Six s and d bosons between the U(5) and O(6) limits: the lowest L = 4 level

In the interacting boson model of a nucleus, six bosons occupy one s and five d states. With n_d the number of d bosons, d̃_m = (−1)^m d_(−m) and T_k = [d† × d̃] coupled to rank k,
H = 50 n_d − Q·Q, Q = d†s + s†d̃,
in units of the quadrupole strength. Bound E, the lowest energy with angular momentum L = 4.

After allowing for any numerical error, bounds are rounded outwards (lower ones down, upper ones up), and gaps come from the printed numbers. In the pair matrices, diagonal elements are rounded down, and the others away from zero.

Q is a generator of O(6), and Q·Q = σ(σ + 4) − τ(τ + 3) in the labels of O(6) and O(5). So at L = 4, H = f − σ(σ + 4), with f = 50 n_d + τ(τ + 3), and E is at least the sum of the parts' minima. This L allows τ = 2, 3, 4, 5, 6 with n_d = τ, τ + 2, …, and f is least at n_d = 2, τ = 2. With σ ≤ 6, E ≥ 110 − 60 ≥ 50.00. The two parts both conserve τ, and together are tridiagonal in n_d, since σ(σ + 4) = 6·10 − P†P with P = d̃·d̃ − s². At τ = 2 the diagonal is (62, 170, 294) and the off-diagonal −(√216, √88), with no eigenvalue below 60.02. Next, τ = 3 has none below 112.87, τ = 4 none below 169.58 and τ = 5 none below 230.00, nor does the remaining τ. So E ≥ 60.02, which is sharp up to rounding, as these matrices are all of H.

H is also a sum over 15 pairs, once one-body terms are shared among 5 partners. On the pair states (s², d²) of spin 0, (sd, d²) of spin 2 and d² of spin 4, the pair Hamiltonian, rounded so that its lowest eigenvalues can only fall, is [−2, −4.4722; −4.4722, 19.6], [6.8, 0; 0, 19.6] and 19.6, with lowest eigenvalues ≥ −2.8894, 6.8 and 19.6. So E ≥ 15·(−2.8894) ≥ −43.35. Fixing ⟨L·L⟩ = 20 gives 5.37.

Squares of one-body operators can't be negative, so they can be subtracted from H first, as can any multiple of L·L − 20, which vanishes in this sector. The best choice, rounded, is O₁†·O₁ + 2.06 (L·L − 20), with O₁ = −0.2 d†s + 1.2 s†d̃. The pair matrices become [0.6666, −3.3989; −3.3989, 41.5466], [5.2666, 0; 0, 29.1866] and 0.3466, with lowest eigenvalues ≥ 0.3859, 5.2666 and 0.3466. So E ≥ 15·0.3466 ≥ 5.19. Unrounded, the bound is 5.72. Reoptimized, it falls to 5.37 without the squares of rank 2, while any other one kind can be left out to these digits.

The lowest L = 4 states of the three symmetry limits, and diagonalization (29 states), give upper bounds. The relaxations' moments are uncertified.
source | bound on E | ⟨n_d⟩ | ⟨n_d²⟩ | ⟨Q·Q⟩
U(5) vibrator | ≤ 62.01 | 2.00 | 4.00 | 38.00
O(6) γ-soft rotor | ≤ 92.86 | 2.86 | 9.29 | 50.00
SU(3) rotor | ≤ 155.26 | 3.94 | 16.77 | 41.72
diagonalization | ≤ 60.03 | 2.04 | 4.21 | 41.74
with squares (30 ms) | ≥ 5.72 | 0.83 | 5.00 | 35.95
pairs and L·L (20 ms) | ≥ 5.37 | 0.88 | 5.27 | 38.55
So 60.02 ≤ E ≤ 60.03, with the lower bound from the tridiagonal matrices. Relative to the quadrupole energy 41.74, the gaps are 24% for the separate Casimirs, 131% for pairs with ⟨L·L⟩ fixed and 130% with squares. Those last two fix only the mean of L·L, and mixing 5/39 of the true L = 12 level into the L = 0 one meets that at the energy (5/39)·294.00 + (34/39)·(−33.20) ≈ 8.75, which no positivity condition could exclude.

Two lower bounds and the upper bound, for even L up to 8:
L | tridiagonal | with squares | E ≤
0 | −33.21 | −33.22 | −33.20
2 | 11.24 | −21.92 | 11.25
4 | 60.02 | 5.72 | 60.03
6 | 112.87 | 52.06 | 112.88
8 | 169.58 | 115.73 | 169.59
E(2) − E(0) lies between 44.44 and 44.46, and the ratio [E(4) − E(0)]/[E(2) − E(0)] between 2.09 and 2.10, which excludes a harmonic vibrator's 2 and a rigid rotor's 10/3.